Bound states of a network with three attractive vertices and two leads

The wires are AB, AF, AH, BC, BH, CD, CE, DF, EG, FI, GH of length 1. Half-infinite leads start at A and E. A continuous ψ has the energy ∫ψ′² + Σαψ(vertex)², with α = −1 at H; α = −1/2 at D and I; α = 0 at B and F; α = 1 at A and E; α = 2 at G; α = 3 at C. Count the levels λ = −κ² below the continuum, and bound them.

Bounds on λ and κ are rounded outwards (lower ones down, upper ones up), and for the supersolution κ coth κℓ is rounded down and κ/sinh κℓ up. Percentages and factors come from the printed bounds, and are rounded up.

For given vertex values, named after the vertices, the least energy is approached with ψ linear on the wires and nearly constant on the leads:

4A² + 3B² + 6C² + 3D²/2 + 3E² + 3F² + 4G² + 2H² + I²/2 − 2AB − 2AF − 2AH − 2BC − 2BH − 2CD − 2CE − 2DF − 2EG − 2FI − 2GH
= (1/2)(I − 2F)² + (3/2)(D − 2C/3 − 2F/3)² + 3(E − C/3 − G/3)² + (1/3)(F − 3A − 2C)² + (11/3)(G − C/11 − 3H/11)² + (A − B − 2C − H)² + 2(B − 3C/2 − H)² − (107/22)(C + 112H/107)² + (434/107)H².

With one negative square, there is exactly one negative level.

Cutting every wire at its midpoint lowers all levels, and forcing ψ = 0 at a vertex's neighbours raises the lowest. Either way, each attractive vertex is left at the centre of a star, whose κ solves one equation.

vertex | cut star | pinned star
D | κ[2 tanh(κ/2)] = 1/2, κ ≤ 0.723 | unbound: Σ1/ℓ = 2 ≥ 1/2
H | κ[3 tanh(κ/2)] = 1, κ ≤ 0.84 | unbound: Σ1/ℓ = 3 ≥ 1
I | κ[tanh(κ/2)] = 1/2, κ ≤ 1.044 | unbound: Σ1/ℓ = 1 ≥ 1/2

So λ₁ ≥ −1.09. No pinned star binds, though the network does.

For given vertex values, the least energy plus κ²∫ψ² is a quadratic form. Its matrix Q has the diagonal α + κ×(leads) + Σκ coth κℓ and the off-diagonals −κ/sinh κℓ. At κ = 0.26, (κ coth κℓ, κ/sinh κℓ) is (1.022, 0.989) for ℓ = 1. Rounded down and applied to (22, 19, 11, 41, 6, 53, 8, 24, 101), Q gives

A: 4.326×22 − 0.989×(19 + 53 + 24) = 0.228
B: 3.066×19 − 0.989×(22 + 11 + 24) = 1.881
C: 6.066×11 − 0.989×(19 + 41 + 6) = 1.452
D: 1.544×41 − 0.989×(11 + 53) = 0.008
E: 3.304×6 − 0.989×(11 + 8) = 1.033
F: 3.066×53 − 0.989×(22 + 41 + 101) = 0.302
G: 4.044×8 − 0.989×(6 + 24) = 2.682
H: 2.066×24 − 0.989×(22 + 19 + 8) = 1.123
I: 0.522×101 − 0.989×53 = 0.305

Such a positive vector with no negative row (a supersolution) makes Q positive semidefinite, so λ₁ ≥ −0.0676. In general Q has one negative pivot for each level below −κ². Take the pivots from A to I.

At κ = 0.236 they are 4.29, 2.83, 5.71, 1.37, 3.08, 2.06, 3.72, 0.905, 0.00037, and at 0.235 the negative one is I's −0.00024, so −0.05570 ≤ λ₁ ≤ −0.05522.

Against that upper bound, κ² of the deepest cut star overstates the binding energy by at most a factor of 20, and the supersolution, with κ set just above the numerical ground state's, overstates it by at most 23%.

With R the inverse of the zero-energy form's matrix, changing one α by −1/Rᵥᵥ makes that form singular, and a level passes through zero.

vertex | α | Rᵥᵥ | the count becomes
A | 1 | −73/217 | 0 for α ≥ 290/73 ≈ 3.97
B | 0 | 51/434 | 2 for α < −434/51 ≈ −8.51
C | 3 | 2/31 | 2 for α < −25/2
D | −1/2 | −306/217 | 0 for α ≥ 32/153 ≈ 0.209
E | 1 | 5/14 | 2 for α < −9/5
F | 0 | −706/217 | 0 for α ≥ 217/706 ≈ 0.307
G | 2 | 121/434 | 2 for α < −192/121 ≈ −1.59
H | −1 | 107/434 | 2 for α < −541/107 ≈ −5.06
I | −1/2 | −11.01 | 0 for α ≥ about −0.409